Two electrons and a fixed charge of −2 in a trap, lowest ³Pᵉ state: a lower bound from the local energy, built term by term

Electrons 1 and 2 move around a fixed centre of charge −2. Their distances from it are a and b, and from each other u, and ∇ acts on the coordinates of both. A harmonic trap of frequency 0.1 pulls both towards the centre. E is the lowest level with orbital angular momentum 1 and even parity. In atomic units
  H = −∇²/2 + V, with V = 2/a + 2/b + 1/u + a²/200 + b²/200.
A large variational calculation gives E ≈ 1.373226 (computed). The task is to prove a lower bound without a basis set.

Use Hylleraas's coordinates s = a + b, t = a − b and u. Let p = ab, and let c = (a² + b² − u²)/(2ab) be the cosine of the angle at the centre. So V = 1/u + 2s/p + s²/400 + t²/400, and the configurations are |t| ≤ u ≤ s. The Cartesian coordinates x₁, y₁, x₂, y₂ are measured from the centre. The lowest state with angular momentum 0 about the z axis is unique and has no nodes beyond those that its symmetry forces, so it is χ times a function of s, t and u that is even in t, where χ = x₁y₂ − y₁x₂. As ∇²χ = 0, ∇²(χf) = χΔf, where Δf = ∇²f + 2∇χ·∇f/χ. Then
  |∇s|² = 2, |∇t|² = 2, |∇u|² = 2, ∇s·∇t = 0, ∇s·∇u = s(1 − c)/u, ∇t·∇u = t(1 + c)/u, Δs = 4s/p, Δt = −4t/p, Δu = 8/u.

The local energy of φ = χ exp(−S) is
  W = Hφ/φ = V + ΔS/2 − |∇S|²/2.
For any state ψ of this form, integration by parts gives ⟨ψ|H − W|ψ⟩ = ∫|∇ψ − ψ∇φ/φ|²/2 ≥ 0, so E ≥ inf W (Barta's inequality). Here S must be finite inside the region. It may have cusps, but no kink across a surface, which would add a delta function to W. W is concave in the coefficients of S, so optimizing them is a convex problem with one constraint for each configuration, and only a few constraints are active. Adding a multiple of f to S changes W at the rate Δf/2 − ∇S·∇f. It can raise the best bound by at most its coefficient times the sum of these rates, weighted by the active constraints' Lagrange multipliers. Limits are for ε → 0⁺. Where W diverges, the constraint is that its leading coefficient is not negative, and the rates are those of that coefficient. The rates use the printed coefficients. Multipliers and optimized values are only computed. The multipliers add up to 1, apart from those where W diverges, and negligible ones are left out. “Proved” means that W ≥ the bound, with its denominators cleared, was verified rigorously for all configurations by Bernstein subdivision. Proved bounds are rounded down, and the gaps and their percentages come from the bounds and E as printed.

Start with S = αs + βu + γ(a² + b²), for which
  W = (4β + 1)/u + 10γ − β² + 2(α + 1)s/p + s²/400 + t²/400 − (α + γa + γb)² − (γa − γb)² − βs(1 − c)(α + γa + γb)/u − βt(1 + c)(γa − γb)/u.
With γ = 0.05, β = −0.1 and α = −0.3, E ≥ 1.334 is proved, which leaves a gap of 0.039 to the computed E.
At the optimum, the active constraints are:
  (1) s = 13.28, t = 0, u = 10.3 (102° apart as seen from the centre): multiplier 1
  (2) s = 1/ε, t = 0, u = 1/ε (both far away, in line on opposite sides of the centre): ε²W → 1/400 − γ², multiplier 20
Constraint (1) lies on t = 0, where
  W = −β²(s² − u²)/s² + 8(α + 1)/s + (4β + 1)/u + 10γ + s²/400 − (α + βu/s + γs)².

Each new term comes from a scan of simple ones, with constants sized from the variational wave function. Every candidate in turn is added, with all the coefficients roughly optimized, and one is picked by how much of the gap it closes, with a penalty for a long Δf. The other candidates shown are sampled afterwards, favouring those that gain, but leaving out any that beat it or nearly tie. Pairs of the candidates shown are tried too, though some may be skipped. A pair is kept only if it looks clearly better than those tried that include the term picked and have no tiny coefficient. The search also tries dropping a term that it added earlier, or changing any constant in it. These tries are reported only when they are adopted.

Round 1. About 90 candidates are tried for a term δf, including these:
  f = u²/(50 + s)³, Δf = 20/(50 + s)³ − 12s(1 − c)/(50 + s)⁴ − 12su²/(p(50 + s)⁴) + 24u²/(50 + s)⁵.
  f = u²/(30 + u), Δf = 20/(30 + u) − 16u/(30 + u)² + 4u²/(30 + u)³.
  f = t⁴/s³, Δf = 24t²/s³ + 24t⁴/s⁵ − 28t⁴/(s³p).
  f = ln(2 + a) + ln(2 + b), Δf = 4/(a(2 + a)) − 1/(2 + a)² + 4/(b(2 + b)) − 1/(2 + b)².
The rates are left out, because not all their weighted sums are reliable.
With all the coefficients optimized again:
  f | best δ | bound
  u²/(50 + s)³ | 510 | 1.337
  u²/(30 + u) | 0.23 | 1.341
  t⁴/s³ | no gain (meaning under about 1% of what is left to gain)
  ln(2 + a) + ln(2 + b) | −1.8 | 1.359
Keep ln(2 + a) + ln(2 + b), so that S = αs + βu + γ(a² + b²) + δ(ln(2 + a) + ln(2 + b)).
With δ = −1.81, γ = 0.05, β = −0.1 and α = −0.09, E ≥ 1.3584 is proved, which leaves a gap of 0.015.
At the optimum, the active constraints are:
  (1) s = 13.49, t = 0, u = 10.5 (102° apart as seen from the centre): multiplier 0.7
  (2) s = 14, t = 0, u = 10 (91° apart as seen from the centre): multiplier 0.3
  (3) s = 1/ε, t = 0, u = 1/ε (both far away, in line on opposite sides of the centre): ε²W → 1/400 − γ², multiplier 15
  (4) s = 10 + ε, t = 10, u = 10 (electron 2 at the centre, in line on the same side of the centre): εW → 4α + 2δ + 4, multiplier 0.0082

Round 2. About 80 candidates are tried for a term ηf, including these:
  f = ln(20 + t²), Δf = 4/(20 + t²) − 8t²/(p(20 + t²)) − 8t²/(20 + t²)².
  f = u²/(30 + u).
  f = u/(50 + s)², Δf = 8/(u(50 + s)²) − 4s(1 − c)/(u(50 + s)³) − 8su/(p(50 + s)³) + 12u/(50 + s)⁴.
  f = u³/s, Δf = 6u(5 + c)/s + 4u³/s³ − 4u³/(sp).
With all the coefficients optimized again:
  f | rates at (1), (2), (3), (4) | weighted sum | best η | bound
  ln(20 + t²) | 0.1, 0.1, 0, −0.67 | 0.095 | 0.050 | 1.3626
  u²/(30 + u) | 0.024, 0.035, 0, 0 | 0.027 | 0.22 | 1.3643
  u/(50 + s)² | −0.0000094, 0.0000044, 0, −0.00037 | −0.0000083 | −690 | 1.3627
  u³/s | 2.7, 3.7, −0.2, −40 | −0.33 | no gain
Keep u²/(30 + u), so that S = αs + βu + γ(a² + b²) + δ(ln(2 + a) + ln(2 + b)) + ηu²/(30 + u).
With η = 0.2, δ = −1.82, γ = 0.05, β = −0.193 and α = −0.09, E ≥ 1.364 is proved, which leaves a gap of 0.0092.
At the optimum, the active constraints are:
  (1) s = 13.1, t = 0, u = 13.1 (in line on opposite sides of the centre): multiplier 0.68
  (2) s = 15, t = 0, u = 6.6 (52° apart as seen from the centre): multiplier 0.32
  (3) s = 1/ε, t = 0, u = 1/ε (both far away, in line on opposite sides of the centre): ε²W → 1/400 − γ², multiplier 14
  (4) s = 10 + ε, t = 10, u = 10 (electron 2 at the centre, in line on the same side of the centre): εW → 4α + 2δ + 4, multiplier 0.0077
Constraint (1) lies on s = u, t = 0, where
  W = (8α + 4β + 9)/u + 10γ + u²/400 + 8δ/(u(2 + 0.5u)) − δ/(2 + 0.5u)² + 10η/(30 + u) − 8ηu/(30 + u)² + 2ηu²/(30 + u)³ − (α + β + γu + δ/(2 + 0.5u) + 2ηu/(30 + u) − ηu²/(30 + u)²)².

Round 3. About 80 candidates are tried for a term ζf, including these:
  f = t²/(100 + u²), Δf = 4/(100 + u²) − 8t²/(p(100 + u²)) − 4t²(7 + 2c)/(100 + u²)² + 16t²u²/(100 + u²)³.
  f = u³/s.
  f = su²/(50 + s² + t²).
  f = t²/(10 + u)², Δf = 4/(10 + u)² − 8t²/(p(10 + u)²) − 8t²(3 + c)/(u(10 + u)³) + 12t²/(10 + u)⁴.
With all the coefficients optimized again:
  f | rates at (1), (2), (3), (4) | weighted sum | best ζ | bound
  t²/(100 + u²) | 0.0074, 0.014, 0, −0.4 | 0.0064 | 0.75 | 1.3688
  u³/s | −7.7, 6.6, −0.2, −40 | −6.2 | −0.00075 | 1.3654
  su²/(50 + s² + t²) | −0.47, 0.42, 0, 1.6 | −0.17 | −0.026 | 1.3664
  t²/(10 + u)² | 0.0037, 0.0073, 0, −0.2 | 0.0033 | 1.3 | 1.3686
Keep t²/(100 + u²), so that S = αs + βu + γ(a² + b²) + δ(ln(2 + a) + ln(2 + b)) + ηu²/(30 + u) + ζt²/(100 + u²).
With ζ = 0.75, η = 0.23, δ = −1.62, γ = 0.05, β = −0.213 and α = −0.113, E ≥ 1.3686 is proved, which leaves a gap of 0.0046.
At the optimum, the active constraints are:
  (1) s = 13.1, t = 0, u = 13.1 (in line on opposite sides of the centre): multiplier 0.65
  (2) s = 14.95, t = 3.16, u = 6.99 (51° apart as seen from the centre): multiplier 0.29
  (3) s = 14.7, t = 0, u = 5.1 (41° apart as seen from the centre): multiplier 0.06
  (4) s = 1/ε, t = 0, u = 1/ε (both far away, in line on opposite sides of the centre): ε²W → 1/400 − γ², multiplier 11
  (5) s = 10 + ε, t = 10, u = 10 (electron 2 at the centre, in line on the same side of the centre): εW → 4α + 2δ − 2ζ/5 + 4, multiplier 0.0065

Round 4. About 70 candidates are tried for a term κf, including these:
  f = su²/(50 + s² + t²).
  f = ln(10 + s − u), Δf = −8/(u(10 + s − u)) + 4s/(p(10 + s − u)) − 4/(10 + s − u)² + 2s(1 − c)/(u(10 + s − u)²).
  f = 1/(30 + s + u), Δf = −8/(u(30 + s + u)²) − 4s/(p(30 + s + u)²) + 8/(30 + s + u)³ + 4s(1 − c)/(u(30 + s + u)³).
  f = t², Δf = 4 − 8t²/p.
  f = s², Δf = 4 + 8s²/p.
  f = u³/s², Δf = 12u(2 + c)/s² + 12u³/s⁴ − 8u³/(s²p).
  f = ln(10 + s + u), Δf = 8/(u(10 + s + u)) + 4s/(p(10 + s + u)) − 4/(10 + s + u)² − 2s(1 − c)/(u(10 + s + u)²).
With all the coefficients optimized again:
  f | rates at (1), (2), (3), (4), (5) | weighted sum | best κ | bound
  su²/(50 + s² + t²) | −0.46, 0.35, 0.54, 0, 1.6 | −0.15 | −0.013 | 1.3697
  ln(10 + s − u) | 0.031, −0.036, −0.056, 0, 0.4 | 0.0090 | 0.37 | 1.3701
  1/(30 + s + u) | 0.000082, 0.0000092, −0.00017, 0, −0.0016 | 0.000035 | 96 | 1.3713
  t² | 2, −0.87, 2, 0, −80 | 0.65 | no gain
  s² | 4.5, −5.4, −5.3, −0.2, 80 | −0.64 | no gain
  u³/s² | −0.82, 0.43, 0.43, 0, −8 | −0.43 | −0.0075 | 1.3703
  ln(10 + s + u) | −0.0063, −0.00015, 0.015, 0, 0.13 | −0.0024 | −0.91 | 1.3705
Keep 1/(30 + s + u), so that S = αs + βu + γ(a² + b²) + δ(ln(2 + a) + ln(2 + b)) + ηu²/(30 + u) + ζt²/(100 + u²) + κ/(30 + s + u).
With κ = 95, ζ = 0.72, η = 0.15, δ = −1.597, γ = 0.05, β = −0.144 and α = −0.083, E ≥ 1.37125 is proved, which leaves a gap of 0.0020.

So far, S = −0.083s − 0.144u + 0.05(a² + b²) − 1.597(ln(2 + a) + ln(2 + b)) + 0.15u²/(30 + u) + 0.72t²/(100 + u²) + 95/(30 + s + u)
gives E ≥ 1.37125. The gap is 5.0% of the first one. Optimized, all the terms give 1.37129, and leaving out one that was added earlier would give:
  without ln(2 + a) + ln(2 + b): 1.3562
  without u²/(30 + u): 1.3687
  without t²/(100 + u²): 1.3649

The search went further. Those steps are left out, as each gained little or was not proved, but they did lead to a better bound. The best one proved is E ≥ 1.37167, which leaves a gap of 0.0016, and comes from
  S = −0.0816s − 0.157u + 0.05(a² + b²) − 1.59(ln(2 + a) + ln(2 + b)) + 0.17u²/(30 + u) + 0.46t²/(100 + u²) + 94/(30 + s + u) + 2.3t²/(30 + u)² + 2u/(10 + s)².